Lower bounds from smaller clusters, for charges (−1, −1, +2, +2, −2) of masses (5, 3, 1.5, 1, 1) in a plane

Five point charges move in a continuous plane, with H = Σ pᵢ²/2mᵢ + Σᵢ<ⱼ qᵢqⱼ/rᵢⱼ and ħ = 1. Particles 1 to 5 have charges −1, −1, +2, +2, −2 and masses 5, 3, 1.5, 1, 1. E is the bottom of the spectrum, at zero total momentum. Labels such as 13 name groups of particles. Bound E by splitting H.

Bounds are rounded outwards (lower ones down, upper ones up), with each ν in the sums over pairs rounded down. Gaps, and percentages of them, come from the printed numbers.

If H is split into pieces, E is at least the sum of their ground energies. An attraction −g/r with kinetic energy νk²/2, where the momentum k is conjugate to the separation, has the ground energy −2g²/ν. An isolated pair has ν = 1/mᵢ + 1/mⱼ:
attracting pairs | g | ν | energy alone
13 | 2 | 13/15 | −9.231
14 | 2 | 1.2 | −20/3
23 | 2 | 1 | −8
24 | 2 | 4/3 | −6
35 | 4 | 5/3 | −19.2
45 | 4 | 2 | −16

Drop the repulsions (12, 15, 25, 34) and divide each particle's kinetic energy equally among its attractions. Rounded down, the pairs get ν₁₃ = 0.3222; ν₁₄ = 13/30; ν₂₃ = 7/18; ν₂₄ = 0.5; ν₃₅ = 13/18; ν₄₅ = 5/6, so E ≥ −2[4/0.3222 + 4/(13/30) + 4/(7/18) + 4/0.5 + 16/(13/18) + 16/(5/6)] ≥ −162.57. Better, particle 1 gives 0.56 to 13 and 0.44 to 14; 2 gives 0.58 to 23 and 0.42 to 24; 3 gives 0.43 to 13, 0.31 to 23 and 0.26 to 35; 4 gives 0.31 to 14, 0.26 to 24 and 0.43 to 45; 5 gives 0.63 to 35 and 0.37 to 45. Then ν₁₃ = 0.3986; ν₁₄ = 0.398; ν₂₃ = ν₂₄ = 0.4; ν₃₅ = 0.8033; ν₄₅ = 0.8, and E ≥ −2[4/0.3986 + 4/0.398 + 2 × 4/0.4 + 16/0.8033 + 16/0.8] ≥ −160.01.

At zero total momentum p₁ can be eliminated, and any combination Σcₙpₙ with cⱼ − cᵢ = 1 (and c₁ = 0) is conjugate to the separation of i and j. A semidefinite program picks
k₁₃ = 0.479p₂ + p₃ + 0.379p₄ + 0.556p₅, ν₁₃ = 0.536
k₁₄ = 0.378p₂ + 0.294p₃ + p₄ + 0.449p₅, ν₁₄ = 0.608
k₂₃ = −0.565p₂ + 0.435p₃ − 0.09p₄ + 0.065p₅, ν₂₃ = 0.587
k₂₄ = −0.455p₂ − 0.068p₃ + 0.545p₄ + 0.068p₅, ν₂₄ = 0.65
k₃₅ = −0.001p₂ − 0.345p₃ + 0.154p₄ + 0.655p₅, ν₃₅ = 1.217
k₄₅ = −0.006p₂ + 0.116p₃ − 0.464p₄ + 0.536p₅, ν₄₅ = 1.328
To three decimals, Σνk² is 0.532p₂² + 0.865p₃² + 1.198p₄² + 1.197p₅² + 0.399p₂·p₃ + 0.399p₂·p₄ + 0.398p₂·p₅ + 0.397p₃·p₄ + 0.399p₃·p₅ + 0.398p₄·p₅, and twice the kinetic energy is 0.533p₂² + 0.867p₃² + 1.2p₄² + 1.2p₅² + 0.4p₂·p₃ + 0.4p₂·p₄ + 0.4p₂·p₅ + 0.4p₃·p₄ + 0.4p₃·p₅ + 0.4p₄·p₅. Unrounded, the latter minus the former is positive semidefinite. So E ≥ −2[4/0.536 + 4/0.608 + 4/0.587 + 4/0.65 + 16/1.217 + 16/1.328] ≥ −104.42.

A triple can also keep part of a repulsion. Each takes a positive part of the kinetic form, which fixes its three ν (rounded here, with their shares of the isolated values; the rest of each is spent in triples that lack that pair). Its energy is at least inf (hφ)/φ for its Hamiltonian h and any φ > 0 (Barta). Here log φ is a polynomial of 255 terms in compactified distances, and Bernstein expansions verify the infimum. With optimized shares:
134: potential −0.64/r₁₃ − 0.88/r₁₄ + 0.88/r₃₄, with ν₁₃ = 0.2202 (25%), ν₁₄ = 0.3541 (30%), ν₃₄ = 0.0737 (4.4%). Its pair 14 alone would have −4.374, and the triple is above −4.503.
234: potential −0.5/r₂₃ − 0.68/r₂₄ + 0.68/r₃₄, with ν₂₃ = 0.1999 (20%), ν₂₄ = 0.3066 (23%), ν₃₄ = 0.0444 (2.7%). Its pair 24 alone would have −3.016, and the triple is above −3.134.
123: potential −0.44/r₁₃ − 0.6/r₂₃ + 0.57/r₁₂, with ν₁₃ = 0.1655 (19%), ν₂₃ = 0.2481 (25%), ν₁₂ = 0.0316 (5.9%). Its pair 23 alone would have −2.902, and the triple is above −3.105.
135: potential −0.92/r₁₃ − 1.16/r₃₅ + 1.2/r₁₅, with ν₁₃ = 0.3240 (37%), ν₃₅ = 0.4486 (27%), ν₁₅ = 0.0809 (6.7%). Its pair 35 alone would have −5.999, and the triple is above −6.318.
235: potential −0.9/r₂₃ − 0.88/r₃₅ + 1.1/r₂₅, with ν₂₃ = 0.3384 (34%), ν₃₅ = 0.3270 (20%), ν₂₅ = 0.0712 (5.3%). Its pair 23 alone would have −4.787, and the triple is above −5.091.
124: potential −0.4/r₁₄ − 0.5/r₂₄ + 0.43/r₁₂, with ν₁₄ = 0.1911 (16%), ν₂₄ = 0.2507 (19%), ν₁₂ = 0.0205 (3.8%). Its pair 24 alone would have −1.994, and the triple is above −2.590, by a smaller φ of 71 terms.
145: potential −0.72/r₁₄ − 0.8/r₄₅ + 0.8/r₁₅, with ν₁₄ = 0.3170 (26%), ν₄₅ = 0.3748 (19%), ν₁₅ = 0.0395 (3.3%). Its pair 45 alone would have −3.415, and the triple is above −4.087.
245: potential −0.82/r₂₄ − 0.8/r₄₅ + 0.9/r₂₅, with ν₂₄ = 0.3755 (28%), ν₄₅ = 0.3624 (18%), ν₂₅ = 0.0455 (3.4%). Its pair 24 alone would have −3.581, and the triple is above −4.154.
345: potential −1.96/r₃₅ − 2.4/r₄₅ + 2.44/r₃₄, with ν₃₅ = 0.7849 (47%), ν₄₅ = 1.0461 (52%), ν₃₄ = 0.1587 (9.5%). Its pair 45 alone would have −11.01, and the triple is above −12.188, by a smaller φ of 107 terms.
So E ≥ −4.503 − 3.134 − 3.105 − 6.318 − 5.091 − 2.590 − 4.087 − 4.154 − 12.188 ≥ −45.17.

From above, 300 correlated Gaussians give E ≤ −33.06, in ball arithmetic. Relative to that energy:
pieces | E ≥ | gap | seconds
pairs, equal shares | −162.57 | 392% | –
pairs, tuned shares | −160.01 | 384% | –
pairs, mixed momenta | −104.42 | 216% | 0.04
triples | −45.17 | 37% | 750
Thus −45.17 ≤ E ≤ −33.06, from the row for triples. Triples close 83% of the gap that pairs leave.

The rest is uncertified. The triples' own trial energies add up to −44.19, so up to about 8.1% of their gap comes from bounding them, and the rest from the splitting. With the repulsions dropped, the best triples would give about −99.6. In the Gaussian state the repulsion is 4.18 (12), 8.22 (15), 7.50 (25) and 15.0 (34), or 49% of the pairs' gap of 71.36. Each triple's mean in that state exceeds its bound. The last column is the loss, relative to |E|, of the best splitting without that triple and its copies.
triple | mean | excess, over all copies | loss without it
134 | −3.274 | 1.229 | 2.0%
234 | −2.057 | 1.077 | 1.1%
123 | −2.084 | 1.021 | 1.1%
135 | −4.837 | 1.481 | 3.9%
235 | −3.695 | 1.396 | 2.6%
124 | −1.409 | 1.181 | 0.52%
145 | −2.758 | 1.329 | 1.9%
245 | −2.814 | 1.340 | 1.8%
345 | −10.139 | 2.049 | 22%

The relaxations' optimal ⟨1/r⟩, beside the Gaussian state's:
pairs | coupling | pairs' optimum | triples' optimum | Gaussians
12 | +1 | dropped | 3.4 | 4.18
13 | −2 | 14.9 | 8.1 | 6.90
14 | −2 | 13.2 | 7.2 | 5.52
15 | +2 | dropped | 3.2 | 4.11
23 | −2 | 13.6 | 7.4 | 5.83
24 | −2 | 12.3 | 6.6 | 5.06
25 | +2 | dropped | 2.9 | 3.75
34 | +4 | dropped | 3.0 | 3.74
35 | −4 | 13.1 | 7.5 | 7.29
45 | −4 | 12.0 | 6.8 | 6.30